The vorticity at which a superconducting ring nucleates in a uniform field

The linearized Ginzburg–Landau operator H = (−i∇ − A)² − 16r² acts on the continuum ring 2/3 < r < 1, with ∂ψ/∂r = 0 at r = 2/3 and ∂ψ/∂r = 0 at r = 1. The field is B = 8, in the hole too, plus a line of 0.5 flux quanta at the centre, so A_φ = 0.5/r + 4r. Which angular factor e^(imφ) has the lowest level E, and what is E?

Bounds, including those on the potential, are rounded outwards (lower ones down, upper ones up). Gaps come from the printed numbers.

The enclosed flux is Φ = 0.5 + 4r² quanta, and sector m has the potential (m − Φ)²/r² − 16r². Since 41/18 ≤ Φ ≤ 4.5, any m < 2 or m > 5 has a higher potential everywhere than the nearer of those two, and can't be lowest. Put r = 2/3 + (1/3)x and call the radial function f(x). For f > 0 obeying the boundary conditions, a sector's lowest level lies within the range of Hf/f (Barta). When its numerator and denominator are expanded in x^j(1 − x)^(n − j), with n the larger degree, Hf/f is a weighted mean of the ratios of their coefficients. Numerical solutions suggest separating the sectors at −10.6.

The potential alone exceeds −9.8 for m = 2.

m = 3: Hf = [−(144 + 144x + 36x²)f″ − (72 + 36x)f′ − (95 + 320x + 80x²)f]/(16 + 16x + 4x²), with f′(1) = 0 and f′(0) = 0.
  f = 15 + 4x² − 4x³ + x⁴, f′ = 8x − 12x² + 4x³,
  Hf/f = (−2577 − 3072x + 436x² − 1620x³ + 289x⁴ − 80x⁶)/(240 + 240x + 124x² − 32x⁴ + 4x⁶).
The ratios are −2577/240 ≈ −10.74, −18534/1680 ≈ −11.03, −53579/4924 ≈ −10.88, −82136/7696 ≈ −10.67, −71330/6712 ≈ −10.63, −33360/3072 ≈ −10.86, −6624/576 ≈ −11.50, all below −10.6.

m = 4: Hf = [−(144 + 144x + 36x²)f″ − (72 + 36x)f′ − (7 + 448x + 112x²)f]/(16 + 16x + 4x²).
  f = 28 + 15x² − 15x³ + 5x⁴ − x⁵, f′ = 30x − 45x² + 20x³ − 5x⁴,
  Hf/f = (−4516 − 6064x + 2159x² − 8955x³ + 5365x⁴ + 347x⁵ − 112x⁶ + 112x⁷)/(448 + 448x + 352x² − 100x⁴ + 4x⁵ + 4x⁶ − 4x⁷).
The ratios are −4516/448 ≈ −10.08, −37676/3584 ≈ −10.51, −129061/12448 ≈ −10.37, −247180/24160 ≈ −10.23, −288205/28060 ≈ −10.27, −201494/19352 ≈ −10.41, −76344/7296 ≈ −10.46, −11664/1152 ≈ −10.13, all above −10.6.

m = 5: Hf = [−(144 + 144x + 36x²)f″ − (72 + 36x)f′ + (153 − 576x − 144x²)f]/(16 + 16x + 4x²).
  f = 4 + 3x² − 2x³, f′ = 6x − 6x²,
  Hf/f = (−252 − 1872x + 1611x² − 1386x³ + 720x⁴ + 288x⁵)/(64 + 64x + 64x² + 16x³ − 20x⁴ − 8x⁵).
The ratios are −252/64 ≈ −3.94, −3132/384 ≈ −8.16, −8397/960 ≈ −8.75, −10305/1232 ≈ −8.36, −5967/780 ≈ −7.65, −891/180 ≈ −4.95, all above −10.6.

So the ground state has m = 3. Polynomials fitted to flatten Hf/f about the numerical energies, checked exactly, for it and for m = 4, which lies about 0.618 higher:
degree | E ≥ | E ≤ | m = 4 level ≥ | ≤ | E's gap/splitting | seconds
3 | −11.5 | −9.9 | −11.2 | −8.5 | 2.6 | 0.01
4 | −11.06 | −10.78 | −10.55 | −10.04 | 0.45 | 0.02
6 | −10.9316 | −10.9220 | −10.322 | −10.295 | 0.016 | 0.02
8 | −10.92703 | −10.92680 | −10.30922 | −10.30851 | 3.7e-4 | 0.03
11 | −10.92691724 | −10.92691662 | −10.3088716 | −10.3088691 | 1.0e-6 | 0.04

The candidate sectors' lowest levels are about −8.722 (m = 2), −10.927 (m = 3), −10.309 (m = 4) and −6.954 (m = 5). The commutator bound H ≥ B − 16r² would claim −8, which is false here: it omits a boundary term.

The lowest sector as B is scaled, with the flux line fixed:
factor | m | lower | upper
0.3 | 1 | −11.4144 | −11.4143
0.55 | 2 | −11.4469 | −11.4468
0.85 | 3 | −11.1719 | −11.1718
1 | 3 | −10.9270 | −10.9269
1.1 | 4 | −10.6371 | −10.6370
So E is lower at factor 0.55 than at 0.3, although the field is stronger.